A lower bound worked in full for fluoroethylene (H₂CCHF) with C1–C2 at 2.6 Å, (4e, 4o)

The model geometry is planar Cs, with these bond lengths in Å: C1–C2 1.31; C2–F 1.34; C1–H1 1.08; C1–H2 1.07; C2–H3 1.08. Angles: F–C2–C1 122°, H1–C1–C2 121°, H2–C1–C2 121°, H3–C2–C1 126°. Dihedral: H1–C1–C2–F 0°. From there C1–C2 is set to 2.6 Å, the pieces moving rigidly. H is the Coulomb Hamiltonian of 4 electrons in the 4 natural orbitals of a ¹A′ CASSCF/def2-SVP solution, with 10 inner orbitals (9 a′, 1 a″) kept full.

Orbitals (Cs labels; main atomic weights):
1 (a′): σ(C1–C2); C1 2p 37%, C2 2p 33%
2 (a″): π(C1–C2); C1 2p 50%, C2 2p 46%
3 (a″): π*(C1–C2); C1 2p 49%, C2 2p 48%
4 (a′): σ*(C1–C2); C1 2p 37%, C2 2p 28%, C2 2s 16%

With E_pq = Σ_σ a†_pσ a_qσ, and leaving out the constant energy of the nuclei and inner orbitals, H = Σ h_pq E_pq + ½ Σ (pq|rs)(E_pq E_rs − δ_qr E_ps). The integrals below, rounded to whole millihartrees (mEh), define this finite model, whose lower bounds say nothing about the continuum. Those not related to them by permutation symmetry are zero.
h₁₁ = −1563, h₂₂ = −1306, h₃₃ = −1283, h₄₄ = −1428, h₁₄ = −19, h₂₃ = 1
(11|11) = 452, (22|22) = 370, (33|33) = 388, (44|44) = 473, (11|22) = 365, (11|33) = 368, (11|44) = 455, (22|33) = 378, (22|44) = 380, (33|44) = 386
(12|12) = 29, (13|13) = 21, (14|14) = 180, (23|23) = 187, (24|24) = 27, (34|34) = 31
(11|14) = 10, (11|23) = −8, (12|13) = −3, (12|24) = 2, (12|34) = −29, (13|24) = −24, (13|34) = 3, (14|22) = 1, (14|23) = −149, (14|33) = 6, (14|44) = 1, (22|23) = 1, (23|33) = −6, (23|44) = −1, (24|34) = −2

Enclose its lowest singlet energy E by a trial state and a certificate short enough to check.

Energy bounds are rounded outwards (lower ones down, upper ones up), and floors on eigenvalues and the certificate's constant are rounded down. Gaps come from the printed energies.

The determinant Φ with occupations |2200⟩ has E₀ = 2h₁₁ + 2h₂₂ + (11|11) + (22|22) + 4(11|22) − 2(12|12) = −3514. These orthogonal functions have its spin:
E₃₂²Φ/2, with coupling to Φ (23|23) = 187, lies −2h₂₂ + 2h₃₃ − (22|22) + (33|33) − 4(11|22) + 4(11|33) + 2(12|12) − 2(13|13) = 92 above it
E₄₁²Φ/2, with coupling to Φ (14|14) = 180, lies −2h₁₁ + 2h₄₄ − (11|11) + (44|44) − 4(11|22) + 4(22|44) + 2(12|12) − 2(24|24) = 355 above it
E₃₁²E₄₂²Φ/4, with coupling to Φ 0
E₃₁E₄₂Φ, with squared norm 4 and coupling to Φ 4(13|24) − 2(14|23) = 202
On Φ and these, H − E₀ has the lower triangle [0; 187, 92; 180, 0, 355; 0, 180, 187, 435; 202, 356, 356, 202, 402]. The coefficients 1, −0.97, −0.53, 0.35, 0.19 give E ≤ −3514 − 590.389/2.4887 ≤ −3751.22. Full CI, which is numerically exact, gives E ≤ −3771.756, so the correlation energy E₀ − E is 257.756 mEh.

On 4 electrons, H is a sum over pairs of K = (h + h′)/3 + v, where h and h′ act on the pair's two electrons and v is their repulsion. A singlet has on average 3 singlet and 3 triplet pairs. Each costs at least K's lowest eigenvalue for its spin (the D condition). The normalized pair 11 has 2×(−1563)/3 + 452 = −590.0, and 12 has (−1563 − 1306)/3 + 365 ± 29. Here are K's blocks, as rounded lower triangles, each with a floor on its eigenvalues that was proved by exact elimination.
Singlet 11, 14, 22, 23, 33, 44: [−590.0; 5.2, −362.0; 29.0, 2.8, −500.7; −4.2, −53.0, 1.9, −298.0; 21.0, 4.2, 187.0, −8.0, −467.3; 180.0, −7.5, 27.0, −2.8, 31.0, −479.0] ≥ −723.9
Singlet 12, 13, 24, 34: [−562.3; −10.7, −559.7; −3.3, −178.0, −504.3; −173.0, 2.7, −2.7, −486.7] ≥ −716.4
Triplet 12, 13, 24, 34: [−620.3; −4.7, −601.7; 7.3, 120.0, −558.3; 125.0, 3.3, 1.3, −548.7] ≥ −718.2
Triplet 14, 23: [−722.0; −5.0, −672.0] ≥ −722.5
So E ≥ −3×723.9 − 3×722.5 = −4339.2, a gap of 220% of the correlation energy.

Holes give the Q condition. The full shell has the Fock elements F₁₁ = −1563 + 452 + 2×365 − 29 + 2×368 − 21 + 2×455 − 180 = 1035, F₂₂ = −1306 + 370 + 2×365 − 29 + 2×378 − 187 + 2×380 − 27 = 1067, F₃₃ = −1283 + 388 + 2×368 − 21 + 2×378 − 187 + 2×386 − 31 = 1130, F₄₄ = −1428 + 473 + 2×455 − 180 + 2×380 − 27 + 2×386 − 31 = 1249, F₁₄ = 1 and F₂₃ = −17, and the energy tr(h + F) = −1099. Its 4 holes have −F for h and the same repulsion, and form 3 singlet and 3 triplet pairs.
Singlet 11, 14, 22, 23, 33, 44: [−238.0; 13.7, −126.3; 29.0, 2.8, −341.3; −4.2, −53.0, 9.4, −167.3; 21.0, 4.2, 187.0, −0.5, −365.3; 180.0, 0.9, 27.0, −2.8, 31.0, −359.7] ≥ −541.6
Singlet 12, 13, 24, 34: [−306.7; −5.3, −332.7; 2.7, −178.0, −365.0; −173.0, 8.7, 2.7, −376.0] ≥ −529.9
Triplet 12, 13, 24, 34: [−364.7; 0.7, −374.7; 1.3, 120.0, −419.0; 125.0, −2.7, 6.7, −438.0] ≥ −533.5
Triplet 14, 23: [−486.3; −5.0, −541.3] ≥ −541.8
So E ≥ −1099 − 3×541.6 − 3×541.8 = −4349.2, a gap of 224%.

Subtracting squares first does better. Let γ_pq = ⟨E_pq⟩ and Γ_pq,rs = Σ_στ ⟨a†_pσ a†_qτ a_sτ a_rσ⟩ = Γ_qp,sr = Γ_rs,pq in a real state, so that ⟨H⟩ = Σ h_pq γ_pq + ½ Σ (pr|qs) Γ_pq,rs. ‖B‖² is ⟨B†B⟩ summed over any spin components, and P†_pq = a†_p↑a†_q↓ + a†_q↑a†_p↓ (one term if p = q).
s₁ = ‖E₁₄ − 0.81E₂₃ − 0.7E₃₂ + 0.5E₄₁‖² = 0.25γ₁₁ + 0.49γ₂₂ + 0.6561γ₃₃ + γ₄₄ + 1.25Γ₁₄,₄₁ + 1.1461Γ₂₃,₃₂ + Γ₁₁,₄₄ − 2.21Γ₁₂,₄₃ − 2.32Γ₁₃,₄₂ + 1.134Γ₂₂,₃₃
s₂ = ‖E₁₂ − 0.76E₄₃ − 0.57E₁₃ + 0.42E₄₂‖² = 1.1764γ₂₂ + 0.9025γ₃₃ − 1.7784γ₂₃ + Γ₁₂,₂₁ + 0.3249Γ₁₃,₃₁ + 0.1764Γ₂₄,₄₂ + 0.5776Γ₃₄,₄₃ + 0.84Γ₁₂,₂₄ − 1.14Γ₁₂,₃₁ − 0.4788Γ₁₂,₃₄ − 1.52Γ₁₃,₂₄ + 0.8664Γ₁₃,₃₄ − 0.6384Γ₂₄,₄₃
s₃ = ‖E₁₃ + 0.5E₁₂ − 0.35E₄₂ − 0.29E₄₃‖² = 0.3725γ₂₂ + 1.0841γ₃₃ + 1.203γ₂₃ + 0.25Γ₁₂,₂₁ + Γ₁₃,₃₁ + 0.1225Γ₂₄,₄₂ + 0.0841Γ₃₄,₄₃ − 0.35Γ₁₂,₂₄ + Γ₁₂,₃₁ − 0.7Γ₁₂,₃₄ − 0.29Γ₁₃,₂₄ − 0.58Γ₁₃,₃₄ + 0.203Γ₂₄,₄₃
s₄ = ‖P†₁₁ + 0.43P†₄₄ + 0.2P†₂₂‖² = 1.2249 − γ₁₁ − 0.04γ₂₂ − 0.1849γ₄₄ + 0.5Γ₁₁,₁₁ + 0.02Γ₂₂,₂₂ + 0.09245Γ₄₄,₄₄ + 0.2Γ₁₁,₂₂ + 0.43Γ₁₁,₄₄ + 0.086Γ₂₂,₄₄
s₅ = ‖P†₂₃ + 0.84P†₂₂ + 0.49P†₃₃‖² = 2.9457 − 1.7056γ₂₂ − 1.2401γ₃₃ − 2.66γ₂₃ + 0.3528Γ₂₂,₂₂ + Γ₂₃,₂₃ + Γ₂₃,₃₂ + 0.12005Γ₃₃,₃₃ + 1.68Γ₂₂,₂₃ + 0.4116Γ₂₂,₃₃ + 0.98Γ₂₃,₃₃

In ⟨H⟩ − 125s₁ − 29s₂ − 25s₃ − 20.9s₄ − 2.4s₅, these coefficients change:
constant: −1.2249×20.9 − 2.9457×2.4 ≥ −32.68
γ₁₁: −1563 − 0.25×125 + 20.9 = −1573.35
γ₂₂: −1306 − 0.49×125 − 1.1764×29 − 0.3725×25 + 0.04×20.9 + 1.7056×2.4 ≈ −1405.75
γ₃₃: −1283 − 0.6561×125 − 0.9025×29 − 1.0841×25 + 1.2401×2.4 ≈ −1415.31
γ₄₄: −1428 − 125 + 0.1849×20.9 ≈ −1549.14
γ₂₃: 2 + 1.7784×29 − 1.203×25 + 2.66×2.4 ≈ 29.88
Γ₁₁,₁₁: 226 − 0.5×20.9 = 215.55
Γ₁₂,₂₁: 29 − 29 − 0.25×25 = −6.25
Γ₁₃,₃₁: 21 − 0.3249×29 − 25 ≈ −13.42
Γ₁₄,₄₁: 180 − 1.25×125 = 23.75
Γ₂₂,₂₂: 185 − 0.02×20.9 − 0.3528×2.4 ≈ 183.74
Γ₂₃,₂₃: 378 − 2.4 = 375.6
Γ₂₃,₃₂: 187 − 1.1461×125 − 2.4 ≈ 41.34
Γ₂₄,₄₂: 27 − 0.1764×29 − 0.1225×25 ≈ 18.82
Γ₃₃,₃₃: 194 − 0.12005×2.4 ≈ 193.71
Γ₃₄,₄₃: 31 − 0.5776×29 − 0.0841×25 ≈ 12.15
Γ₄₄,₄₄: 236.5 − 0.09245×20.9 ≈ 234.57
Γ₁₁,₂₂: 29 − 0.2×20.9 = 24.82
Γ₁₁,₄₄: 180 − 125 − 0.43×20.9 ≈ 46.01
Γ₁₂,₂₄: 4 − 0.84×29 + 0.35×25 = −11.61
Γ₁₂,₃₁: −6 + 1.14×29 − 25 = 2.06
Γ₁₂,₃₄: −48 + 0.4788×29 + 0.7×25 ≈ −16.61
Γ₁₂,₄₃: −298 + 2.21×125 = −21.75
Γ₁₃,₂₄: −58 + 1.52×29 + 0.29×25 = −6.67
Γ₁₃,₃₄: 6 − 0.8664×29 + 0.58×25 ≈ −4.63
Γ₁₃,₄₂: −298 + 2.32×125 = −8
Γ₂₂,₂₃: 2 − 1.68×2.4 ≈ −2.03
Γ₂₂,₃₃: 187 − 1.134×125 − 0.4116×2.4 ≈ 44.26
Γ₂₂,₄₄: 27 − 0.086×20.9 ≈ 25.2
Γ₂₃,₃₃: −12 − 0.98×2.4 ≈ −14.35
Γ₂₄,₄₃: −4 + 0.6384×29 − 0.203×25 ≈ 9.44
Sharing each, unrounded, among its equal moments gives new integrals, and a new K.
Singlet 11, 14, 22, 23, 33, 44: [−617.80; 5.19, −562.08; 24.82, 2.83, −569.70; −4.24, −53.00, 5.61, −523.42; 21.00, 4.24, 44.26, −3.11, −556.12; 46.01, −7.54, 25.20, −2.83, 31.00, −563.62] ≥ −646.15
Singlet 12, 13, 24, 34: [−634.28; −1.99, −641.64; −11.14, −7.34, −586.14; −19.18, −2.65, 8.70, −590.00] ≥ −646.15
Triplet 12, 13, 24, 34: [−621.78; −4.05, −614.80; −0.47, 0.67, −623.78; 2.57, −1.98, −0.74, −614.30] ≥ −623.95
Triplet 14, 23: [−609.58; −5.00, −606.09] ≥ −613.14
So E ≥ −32.68 − 3×646.15 − 3×623.95 = −3842.98, a gap of 28%, and with the short trial state −3842.98 ≤ E ≤ −3751.22.

What each square buys, with the weights optimized afresh each time:
square | E ≥ with those up to it | E ≥ with all but it
s₁ | −3913.4 | −4321
s₂ | −3901.6 | −3907.4
s₃ | −3855.9 | −3894.5
s₄ | −3843.1 | −3847.0
s₅ | −3842.9 | −3843.1

A semidefinite program over all squares of aa, a†a† and a†a (DQG) certifies −3776.21 (a gap of 1.7%, in 0.02 s). Adding T1 and T2′, the sums of two squares of cubic operators whose three-electron terms cancel, gives −3771.951 (a gap of 0.076%, in 0.06 s).